Glauber dynamics of the three-state Potts model on the two-leg ladder

Every site of the two-leg ladder (each site has 2 leg bonds and 1 rung bond) has a colour a, b or c. A configuration's weight has a factor 5/2 per leg bond with equal colours, 6/5 per rung bond with equal colours and 1/2 per a. At rate 1 each site is redrawn given the rest. Bound the generator's least nonzero decay rate Δ, for all large periodic systems whose length is a multiple of 6 cells.

All bounds and ranges are rounded outwards (lower limits down, upper ones up). The percentage width comes from the printed bounds.

Dobrushin's bound. A one-site difference between two coupled copies heals at rate 1. It spreads to a neighbour no faster than its influence, the total variation by which it changes that neighbour's law. So Δ ≥ 1 − Σ influence. Throughout, outside neighbours are treated as independent, even if shared or adjacent, which only adds cases. A site's law, as one neighbour (the partner) changes, with one row for each value of its odds, up to symmetry:
other neighbours | odds a:b:c without the partner | odds if the partner is a, b, c | influence
leg bond:
leg a, rung a | 3:2:2 | 15:4:4, 3:5:2, 3:2:5 | 81/230
leg a, rung b | 25:24:20 | 125:48:40, 5:12:4, 25:24:50 | 520/1491
leg b, rung a | 6:25:10 | 3:5:2, 12:125:20, 6:25:25 | 3075/8792
leg b, rung c | 5:25:12 | 25:50:24, 10:125:24, 1:5:6 | 235/636
leg b, rung b | 1:6:2 | 5:12:4, 1:15:2, 1:6:5 | 1/3
rung bond:
leg aa | 25:8:8 | 15:4:4, 125:48:40, 125:40:48 | 320/4899
leg ab | 5:10:4 | 3:5:2, 5:12:4, 25:50:24 | 1/14
leg bc | 1:5:5 | 6:25:25, 1:6:5, 1:5:6 | 1/12
leg bb | 2:25:4 | 12:125:20, 1:15:2, 10:125:24 | 5/106
Here 1 − (2·235/636 + 1·1/12) gives Δ ≥ 113/636.

Pairs. Minus the generator is a sum H of projectors hₓ = 1 − (conditional average over site x), which commute unless adjacent, so H² ≥ H + Σ{h,h′} over bonds. Also {h,h′} ≥ −c(h + h′), with c the two sites' maximal correlation given the rest. The largest distinct values:
bond | their odds without each other | joint weights | c²
leg | 3:2:2, 3:2:2 | [[45,12,12], [12,20,8], [12,8,20]] | 0.12403
leg | 6:25:10, 5:25:12 | [[150,300,144], [250,3125,600], [100,500,600]] | 0.12146
leg | 5:25:12, 5:25:12 | [[25,50,24], [50,625,120], [24,120,144]] | 0.12962
leg | 5:25:12, 5:12:25 | [[125,120,250], [250,1500,1250], [120,288,1500]] | 0.12890
rung | 25:8:8, 25:8:8 | [[1875,500,500], [500,192,160], [500,160,192]] | 0.00427
rung | 5:10:4, 5:10:4 | [[75,125,50], [125,300,100], [50,100,48]] | 0.00485
rung | 5:10:4, 1:5:5 | [[6,25,25], [10,60,50], [4,20,24]] | 0.00501
rung | 1:5:5, 1:5:5 | [[6,25,25], [25,150,125], [25,125,150]] | 1/144
So c ≤ 0.3601 on leg bonds and 1/12 on rung bonds. Then 1 − (2·0.3601 + 1·1/12) gives Δ ≥ 0.196.

The coefficient of h may depend on the other sites, which h leaves alone. An exact check shows {h,h′} + ah + a′h′ ≥ 0 with these a, listed by the site's odds without its partner, for partner a, b, c:
leg bond: 3:2:2 → 0.34, 0.37, 0.37; 25:24:20 → 0.35, 0.38, 0.31; 25:20:24 → 0.35, 0.31, 0.38; 6:25:10 → 0.32, 0.35, 0.34; 5:25:12 → 0.41, 0.36, 0.36; 6:10:25 → 0.32, 0.34, 0.35; 5:12:25 → 0.41, 0.36, 0.36; 1:6:2 → 0.31, 0.35, 0.32; 1:2:6 → 0.31, 0.32, 0.35
rung bond: 25:8:8 → 0.08, 0.06, 0.06; 5:10:4 → 0.07, 0.09, 0.05; 5:4:10 → 0.07, 0.05, 0.09; 2:25:4 → 0.07, 0.07, 0.04; 1:5:5 → 0.09, 0.09, 0.09; 2:4:25 → 0.07, 0.04, 0.07
Over its bonds, a site's a add up, for example, to 0.31 + 0.41 + 0.05 = 0.77 amid leg ac, rung b; 0.31 + 0.41 + 0.05 = 0.77 amid leg ab, rung c; 0.38 + 0.31 + 0.09 = 0.78 amid leg ac, rung c; 0.34 + 0.34 + 0.09 = 0.77 amid leg bc, rung a; 0.36 + 0.32 + 0.09 = 0.77 amid leg bc, rung b; 2·0.36 + 0.04 = 0.76 amid leg bb, rung c; 0.36 + 0.32 + 0.09 = 0.77 amid leg bc, rung c; 2·0.36 + 0.04 = 0.76 amid leg cc, rung b. The largest possible sum is 0.78, so Δ ≥ 0.22.

Clusters. A semidefinite program shares the products in H² among the bonds and the connected sets of k sites, so that each set's Σb{h,h′} + Σah is ≥ 0 for every boundary. Then Δ ≥ 1 − Σa, summed over the sets that contain a site.
k | shapes | boundary cases | Δ ≥ (each a constant) | Δ ≥ (each a depends on the neighbours) | unknowns in the latter | seconds
2 | 2 | 66 | 0.196 | 0.247 | 45 | 0.09
3 | 2 | 363 | 0.228 | 0.259 | 167 | 7
Without the positive products of non-neighbours, k = 3 gives 0.256.

Upper bound. Δ ≤ ⟨H²⟩/⟨H⟩ for any test function. Take Σεₓuₓ, with u = 0, 1, −1 on a, b, c and ε of one sign. With dₓ = hₓuₓ, the ratio is 1 + 2Σ_bonds Re(ε*ε′)⟨dd′⟩/Σ_sites |ε|²⟨d²⟩. Each average lies between its extremes over all boundary conditions of a surrounding patch:
patch | ⟨d²⟩ | ⟨dd′⟩ leg | ⟨dd′⟩ rung | Δ ≤
6 sites (0.02 s) | 0.603 to 0.686 | −0.227 to −0.204 | −0.0434 to −0.0342 | 0.356
10 sites (0.05 s) | 0.637 to 0.652 | −0.218 to −0.214 | −0.0393 to −0.0376 | 0.286
12 sites (0.2 s) | 0.642 to 0.647 | −0.218 to −0.215 | −0.0388 to −0.0381 | 0.277
Per cell, the last is 1 + (−4·0.215 − 2·0.0381)/(2·0.647). So 0.259 ≤ Δ ≤ 0.277, a width of 6.5% of the upper bound.